Consistent marginals for the spin-1 Heisenberg comb with biquadratic exchange

Each cell n ∈ ℤ has spins aₙ and bₙ of length 1 (ħ = 1), and

H = Σₙ [aₙ·aₙ₊₁ + 0.5 aₙ·bₙ − (aₙ·aₙ₊₁)² − 0.5 (aₙ·bₙ)²].

Bound the ground-state energy per cell, e, by requiring a cluster's density matrix to look translation invariant.

Gaps and percentages come from the printed, rounded numbers, unless stated otherwise.

On the consecutive sites a₁, b₁, a₂, b₂, a₃ (written a₁…a₃), sharing each term equally among its copies gives

K = (1/2) (a₁·a₂ + a₂·a₃) + (1/4) (a₁·b₁ + a₂·b₂) − (1/2) [(a₁·a₂)² + (a₂·a₃)²] − (1/4) [(a₁·b₁)² + (a₂·b₂)²],

whose translates add up to H. The lowest sectors of K begin at −5.108 for total spin 0 (6 multiplets), −6.070 for 1 (15) and −5.416 for 2 (15). So e ≥ −6.070 (bounds are verified and rounded outwards). Averaged over translations, the true state has the same reduced density matrix (marginal) on a₁b₁a₂ and a₂b₂a₃, and minimizing ⟨K⟩ under that condition raises the bound to −5.761. To see what matters, each row below requires one more operator to have the same mean on all its copies in the cluster. Each was picked for its gain and simplicity, from up to 13 tried at that step.

operator | copies' means in the previous optimal density matrix | e ≥ | part of the full gain so far
aₙ·bₙ | −1.73, −0.75 | −5.807 | 85%
bₙ·aₙ₊₁ | 0.67, 0.94 | −5.764 | 99%

The multipliers of these conditions add terms that cancel between translates. Rounded, they give the certificate

K′ = 0.5 a₁·a₂ + 0.5 a₂·a₃ − 0.25 a₁·b₁ + 0.75 a₂·b₂ − 0.5 (a₁·a₂)² − 0.5 (a₂·a₃)² − 0.25 (a₁·b₁)² − 0.25 (a₂·b₂)² − 0.25 b₁·a₂ + 0.25 b₂·a₃.

The lowest sectors of K′ begin at −5.777 for total spin 1, −5.539 for 2 and −5.568 for 3. So e ≥ −5.777. The last row's −5.764 uses the multipliers before rounding, and the full −5.761 uses all the conditions, in separate certificates.

On b₁…a₄, equal shares give −6.070, and equal marginals on b₁…a₃ and b₂…a₄ give −5.664.

operator | copies' means in the previous optimal density matrix | e ≥ | part of the full gain so far | lost if only this row is dropped (from unrounded values)
aₙ·bₙ | −1.73, −0.75 | −5.807 | 65% | 62%
bₙ·aₙ₊₁ | −0.33, 0.67, 0.94 | −5.740 | 81% | 13%
(bₙ·aₙ₊₂)² | 1.71, 2.51 | −5.704 | 90% | 2%
bₙ·bₙ₊₁ | −1.08, −1.38 | −5.693 | 93% | 5%
bₙ·aₙ₊₂ | −0.71, −0.84 | −5.688 | 94% | 3%
(bₙ·aₙ₊₁)² | 1.105, 1.086, 1.126 | −5.684 | 95% | 2%
(bₙ·bₙ₊₁)(aₙ₊₁·aₙ₊₂) | 1.71, 1.47 | −5.676 | 97% | 2%

Rounded, the multipliers of these conditions give

K″ = 0.5 a₂·a₃ + 0.5 a₃·a₄ − 0.24 a₂·b₂ + 0.74 a₃·b₃ − 0.5 (a₂·a₃)² − 0.5 (a₃·a₄)² − 0.25 (a₂·b₂)² − 0.25 (a₃·b₃)² + 0.18 b₁·a₂ − 0.7 b₂·a₃ + 0.52 b₃·a₄ − 0.08 (b₁·a₃)² + 0.08 (b₂·a₄)² + 0.18 b₁·b₂ − 0.18 b₂·b₃ + 0.12 b₁·a₃ − 0.12 b₂·a₄ + 0.14 (b₁·a₂)² − 0.3 (b₂·a₃)² + 0.16 (b₃·a₄)² + 0.06 (b₁·b₂)(a₂·a₃) − 0.06 (b₂·b₃)(a₃·a₄).

The lowest sectors of K″ begin at −5.596 for total spin 0, −5.665 for 1 and −5.677 for 2. So e ≥ −5.677. The last row's −5.676 uses the multipliers before rounding, and the full −5.664 uses all the conditions, in separate certificates.

Matrix-product states of bond dimension χ give e ≤ −5.181 (χ = 2), −5.438 (χ = 4), −5.476 (χ = 8), −5.492 (χ = 16) and −5.497 (χ = 32). The best product state found has −4.500, so the correlation energy is about 0.997. The table's three lower bounds impose no condition, equal means for the terms of H, and equal marginals. The gap from the third to −5.497 is given relative to the correlation energy.

best cluster tried of each length | states | no condition | terms of H | marginals | gap | time
a₁b₁a₂ | 27 | −6.948 | −6.948 | −6.948 | 146% | 0.4 s
a₁…b₂ | 81 | −6.948 | −6.948 | −6.948 | 146% | 0.08 s
a₁…a₃ | 243 | −6.070 | −5.783 | −5.761 | 26% | 0.2 s
b₁…a₄ | 729 | −6.070 | −5.783 | −5.664 | 17% | 0.1 s
a₁…a₄ | 2187 | −5.904 | −5.704 | −5.633 | 14% | 0.8 s
a₁…b₄ | 6561 | −5.868 | −5.700 | −5.633 | 14% | 9 s

Hence −5.633 ≤ e ≤ −5.497. The lower bound comes from the marginals on a₁…a₄, by a separate certificate that is not printed. On a₁…b₄, operators outside H close 33% of the gap left at −5.700.

uncertified mean | optimum on 5 spins | on 8 | trial state
aₙ·aₙ₊₁ | −1.261 | −1.228 | −1.138
aₙ·bₙ | −1.272 | −1.237 | −1.306
(aₙ·aₙ₊₁)² | 2.577 | 2.531 | 2.411
(aₙ·bₙ)² | 2.574 | 2.509 | 2.592
bₙ·aₙ₊₁ | 0.906 | 0.845 | 0.831

The optimum has entropy 1.59 bits on a₁…a₃ but 2.49 on a₁b₁a₂, a drop that no translation-invariant state can have. On a₁…b₄ the drop is 2.3 bits.

With coefficient g on O = (aₙ·bₙ)², equal marginals within a₁…a₄ and freshly optimized trial states with χ ≤ 16 give:

g | e ≥ | e ≤ | product state | gap | ⟨O⟩ at the optimum | in the trial state
−0.25 | −5.052 | −4.891 | −4.000 | 18% | 2.143 | 2.249
−0.5 | −5.633 | −5.492 | −4.500 | 14% | 2.509 | 2.578
−0.75 | −6.309 | −6.197 | −5.000 | 9.4% | 2.894 | 3.063
−1 | −7.076 | −7.003 | −5.500 | 4.9% | 3.232 | 3.367
−1.5 | −8.808 | −8.779 | −6.500 | 1.3% | 3.638 | 3.689